Local energies of the spin-(½, 1) Ising comb with a field along x

Each cell n ∈ ℤ has spins aₙ and bₙ of lengths ½ and 1 (ħ = 1), and

H = Σₙ [−aᶻₙaᶻₙ₊₁ − 0.5 (aᶻₙbᶻₙ + aˣₙ + bˣₙ)].

Bound the ground-state energy per cell, e, by Barta's inequality with Jastrow functions.

Bounds are rounded outwards (lower ones down, upper ones and ⟨H⟩ up), but a fraction's decimal after ≈ is rounded to the nearest. Gaps come from the printed bounds.

No off-diagonal element in the z basis is positive. The ground state is then nonnegative, so for any ψ > 0, e is an average of the local energy Hψ/ψ per cell over configurations, and at least its minimum. For spins of length s and z component m, put ψ = φ Π √binomial(2s, s + m). A step from m to m ± 1 then contributes s ∓ m in place of a square root. A pattern lists the sites in the order a₁, b₁, a₂, … and repeats. In patterns, +, 0 and − are m = 1, 0 and −1.

For φ = 1 the local energy is −1.25 on ↑+, −1 on ↑0, −0.75 on ↑− and −1.125 on ↑+↑0, and a search of all patterns finds nothing lower than −1.25.

For φ = Πₙ u^((bᶻₙ)²), lowering aᶻₙ multiplies φ by 1; lowering bᶻₙ, by u^(−2bᶻₙ + 1) (with the values before the move).

pattern | local energy | at u = 9/7
↑+ | −0.75 − 0.5u⁻¹ | −1.1389
↑0 | −0.5 − 0.5u | −1.1429
↑− | −0.25 − 0.5u⁻¹ | −0.6389
↑+↑0 | −0.625 − 0.25(u⁻¹ + u) | −1.1409

Each piece of the local energy depends on at most three consecutive spins, so a configuration is a path through overlapping words, and the lowest is a cycle. The table shows a few, including the lowest from a search of them all, the pattern ↑0, so e ≥ −8/7 ≈ −1.1429.

For φ = Πₙ u^(2 (aᶻₙbᶻₙ + bᶻₙaᶻₙ₊₁)) v^((bᶻₙ)²), lowering aᶻₙ multiplies φ by u^(−2bᶻₙ₋₁ − 2bᶻₙ); lowering bᶻₙ, by u^(−2aᶻₙ − 2aᶻₙ₊₁) v^(−2bᶻₙ + 1).

pattern | local energy | at u = 17/15, v = 25/24
↑+ | −0.5 − 0.25u⁻⁴ − 0.5u⁻²v⁻¹ | −1.0252
↑0 | −0.5 − 0.25(u⁻²v + u²v) | −1.03724
↑− | −0.5u²v⁻¹ − 0.25u⁴ | −1.0290
↑+↑0 | −0.375 − 0.25(u⁻²v⁻¹ + u⁻²) − 0.125(u⁻²v + u²v) | −1.0251

With words of three spins, the search finds no cycle below the pattern ↑0, so e ≥ −1.0373.

For φ = Πₙ u^(2 aᶻₙbᶻₙ) v^(2 aᶻₙaᶻₙ₊₁) w^((bᶻₙ)²) t^(2 bᶻₙaᶻₙ₊₁), lowering aᶻₙ multiplies φ by u^(−2bᶻₙ) v^(−2aᶻₙ₋₁ − 2aᶻₙ₊₁) t^(−2bᶻₙ₋₁); lowering bᶻₙ, by u^(−2aᶻₙ) w^(−2bᶻₙ + 1) t^(−2aᶻₙ₊₁).

pattern | local energy | at u = 16/13, v = 3/2, w = 24/23, t = 10/9
↑+ | −0.5 − 0.25u⁻²v⁻²t⁻² − 0.5u⁻¹w⁻¹t⁻¹ | −0.909805
↑0 | −0.25 − 0.25(u⁻¹wt⁻¹ + v⁻² + uwt) | −0.9086
↑− | −0.5uw⁻¹t − 0.25u²v⁻²t² | −0.8631
↑+↑0 | −0.375 − 0.125(u⁻²v⁻² + u⁻¹wt⁻¹ + v⁻²t⁻² + uwt) − 0.25u⁻¹w⁻¹t⁻¹ | −0.9056
↑+↓+ | 0.25 − 0.125(u⁻²v²t⁻² + u²v²t²) − 0.25(u⁻¹w⁻¹t + uw⁻¹t⁻¹) | −0.9080
↑+↓− | −0.25u⁻²v²t² − 0.5u⁻¹w⁻¹t | −0.8910

With words of five spins, the search finds no cycle below the pattern ↑+, so e ≥ −0.9099.

A matrix-product state of bond dimension 16 gives e ≤ −0.865. Each row below optimizes one factor for every product of z components of its type and of even degree. Distances count places in the order above. The factors printed above were simplified, so a row of the same type can do better. A gap is the distance to −0.865 as a fraction of |e| ≈ 0.865.

products | factors | e ≥ | gap | some lowest patterns | ⟨H⟩ in ψ | time
one site | 1 | −1.141 | 32% | ↑+, ↑0 | −0.735 | 0.01 s
pairs, distance ≤ 1 | 3 | −1.032 | 19% | ↑+, ↑0, ↑− | −0.773 | 0.01 s
pairs, distance ≤ 2 | 5 | −0.906 | 4.7% | ↑+, ↑0, ↑+↑0 | −0.844 | 0.04 s
pairs, distance ≤ 3 | 7 | −0.904 | 4.5% | ↑0, ↑−, ↑+↑0 | −0.846 | 0.04 s
pairs, distance ≤ 4 | 9 | −0.896 | 3.6% | ↑+↑0, ↓0↓−, ↑+↑+↑0 | −0.851 | 0.1 s
pairs, distance ≤ 5 | 11 | −0.896 | 3.6% | ↑+↑0, ↓0↓−, ↑+↑+↑0 | not computed | 0.5 s
degree ≤ 4, distance ≤ 2 | 9 | −0.900 | 4.0% | ↑+, ↑0, ↓− | −0.846 | 0.05 s
degree ≤ 4, distance ≤ 3 | 19 | −0.895 | 3.5% | ↑+, ↑0, ↑− | −0.848 | 0.3 s

So local energies and that state give −0.895 ≤ e ≤ −0.865. The lower bound comes from the optimized factors of the row “degree ≤ 4, distance ≤ 3”, by a separate certificate that is not printed. For comparison, locally translation-invariant density matrices on five spins give e ≥ −0.877 (0.07 s), a gap of 0.012, which is 2.5 times narrower than the 0.030 of local energies. Altogether, with those density matrices, −0.877 ≤ e ≤ −0.865.